Three lower bounds compared for a quadratic-plus-sextic potential in two dimensions

(a) A particle in two dimensions has H = −∇² + V with V = r⁶ − 2r² (ħ²/2m = 1). E₀ is its lowest energy. Bound E₀ by a solvable potential, by a factorization and by Temple's inequality.
(b) As in (a), with V = 9r⁶ − 2r².

Bounds are rounded outwards (lower ones down, upper ones up), and energy variances are rounded up. Gaps, percentages and ratios of misses come from the rounded numbers as printed.

(a) The ground state has no node, so work among radial states. Here ∇²ψ = ψ″ + ψ′/r, with weight r.

The harmonic potential V₀ = r² has levels eₙ = 4n + 2. Since
  V − V₀ + 2 = r⁶ − 3r² + 2 = (r² − 1)²(r² + 2) ≥ 0
min–max gives E₀ ≥ 2 − 2 = 0.

For real W(r), integrating ‖ψ′ + Wψ‖² by parts gives H = A†A + U, with A = d/dr + W and U = V + div W − W², where div W = W′ + W/r (it is enough to treat ψ that vanish near r = 0). As A†A ≥ 0, E₀ ≥ inf U, and a number lies under U if the difference can be written with no negative term. With W = br³ + ar, U = (1 − b²)r⁶ − 2abr⁴ + (−a² + 4b − 2)r² + 2a, and inf U is largest near a = 0.663 and b = 0.767. For W = 3r³/4 + 2r/3,
  div W = 3r² + 4/3 and W² = 9r⁶/16 + r⁴ + 4r²/9
  U = 7r⁶/16 − r⁴ + 5r²/9 + 4/3
  U − 21/16 = 7r⁶/16 − r⁴ + 5r²/9 + 1/48 = (7/16)r²(r² − 7/6)² + (1/48)(r² − 1)² + r²/576 ≥ 0
so E₀ ≥ 21/16 > 1.312.

Let E₁ be the next level in this sector. The harmonic potential V₀ = 4r² has levels eₙ = 2(4n + 2). Since
  V − V₀ + 23/4 = r⁶ − 6r² + 23/4 = r²(r² − 3/2)² + 3(r² − 11/8)² + 5/64 ≥ 0
min–max gives E₁ ≥ 12 − 23/4 = 25/4. If E₁ ≥ ρ, then (H − E₀)(H − ρ) ≥ 0, so a state of mean energy η < ρ and variance σ² gives Temple's bounds η − σ²/(ρ − η) ≤ E₀ ≤ η.

For ψ = (1 + r²)φ with φ = e^(−3r²/2), (H − 2)ψ = (r⁸ + r⁶ − 11r⁴ + 5r²)φ. Averaging over the normalized φ², ⟨rⁿ⁺²⟩/⟨rⁿ⟩ = (n + 2)/6, so ⟨r²⟩ = 1/3, ⟨r⁴⟩ = 2/9, ⟨r⁶⟩ = 2/9, ⟨r⁸⟩ = 8/27, ⟨r¹⁰⟩ = 40/81, ⟨r¹²⟩ = 80/81, ⟨r¹⁴⟩ = 560/243 and ⟨r¹⁶⟩ = 4480/729. Then
  ‖ψ‖² = ⟨r⁴ + 2r² + 1⟩ = 2/9 + 2/3 + 1 = 17/9
  (ψ, (H − 2)ψ) = ⟨r¹⁰ + 2r⁸ − 10r⁶ − 6r⁴ + 5r²⟩ = 40/81 + 16/27 − 20/9 − 4/3 + 5/3 = −65/81
  ‖(H − 2)ψ‖² = ⟨r¹⁶ + 2r¹⁴ − 21r¹² − 12r¹⁰ + 131r⁸ − 110r⁶ + 25r⁴⟩ = 4480/729 + 1120/243 − 560/27 − 160/27 + 1048/27 − 220/9 + 50/9 = 2926/729
so η = 2 + (−65/81)/(17/9) = 241/153 and σ² = (2926/729)/(17/9) − (65/153)² < 1.95. Thus E₀ ≥ 241/153 − 1.95/(25/4 − 241/153) > 1.158.

So 1.312 ≤ E₀ ≤ 1.576, a gap of 10% of the zero-point energy (2.52). Numerically (uncertified) E₀ ≈ 1.4356. On the same scale the lower bounds 0.000, 1.312 and 1.158 miss it by 57%, 4.9% and 11%, and the upper by 5.6%. Here the factorization comes 0.2776/0.1236 ≈ 2.2 times closer than Temple's inequality.

(b) The harmonic potential V₀ = 4r² has levels eₙ = 2(4n + 2). Since
  V − V₀ + 2 = 9r⁶ − 6r² + 2 = 9r²(r² − 1/2)² + 9(r² − 11/24)² + 7/64 ≥ 0
min–max gives E₀ ≥ 4 − 2 = 2.

With W = br³ + ar, U = (9 − b²)r⁶ − 2abr⁴ + (−a² + 4b − 2)r² + 2a, and inf U is largest near a = 1.83 and b = 1.91. For W = 11r³/6 + 11r/6,
  div W = 22r²/3 + 11/3 and W² = 121r⁶/36 + 121r⁴/18 + 121r²/36
  U = 203r⁶/36 − 121r⁴/18 + 71r²/36 + 11/3
  U − 29/8 = 203r⁶/36 − 121r⁴/18 + 71r²/36 + 1/24 = (203/36)r²(r² − 3/5)² + (2/45)(r² − 13/20)² + 103/4500 ≥ 0
so E₀ ≥ 29/8 > 3.62.

The harmonic potential V₀ = 16r² has levels eₙ = 4(4n + 2). Since
  V − V₀ + 59/6 = 9r⁶ − 18r² + 59/6 = 9r²(r² − 5/6)² + 15(r² − 97/120)² + 31/960 ≥ 0
min–max gives E₁ ≥ 24 − 59/6 = 85/6.

For ψ = (1 + 2r²)φ with φ = e^(−3r²), (H − 4)ψ = (18r⁸ + 9r⁶ − 76r⁴ + 26r²)φ. Averaging over the normalized φ², ⟨rⁿ⁺²⟩/⟨rⁿ⟩ = (n + 2)/12, so ⟨r²⟩ = 1/6, ⟨r⁴⟩ = 1/18, ⟨r⁶⟩ = 1/36, ⟨r⁸⟩ = 1/54, ⟨r¹⁰⟩ = 5/324, ⟨r¹²⟩ = 5/324, ⟨r¹⁴⟩ = 35/1944 and ⟨r¹⁶⟩ = 35/1458. Then
  ‖ψ‖² = ⟨4r⁴ + 4r² + 1⟩ = 2/9 + 2/3 + 1 = 17/9
  (ψ, (H − 4)ψ) = ⟨36r¹⁰ + 36r⁸ − 143r⁶ − 24r⁴ + 26r²⟩ = 5/9 + 2/3 − 143/36 − 4/3 + 13/3 = 1/4
  ‖(H − 4)ψ‖² = ⟨324r¹⁶ + 324r¹⁴ − 2655r¹² − 432r¹⁰ + 6244r⁸ − 3952r⁶ + 676r⁴⟩ = 70/9 + 35/6 − 1475/36 − 20/3 + 3122/27 − 988/9 + 338/9 = 1013/108
so η = 4 + (1/4)/(17/9) = 281/68 and σ² = (1013/108)/(17/9) − (9/68)² < 4.95. Thus E₀ ≥ 281/68 − 4.95/(85/6 − 281/68) > 3.63.

So 3.63 ≤ E₀ ≤ 4.14, a gap of 12% of the zero-point energy (4.25). Numerically (uncertified) E₀ ≈ 3.884. On the same scale the lower bounds 2.00, 3.62 and 3.63 miss it by 44%, 6.2% and 6.0%, and the upper by 6.0%.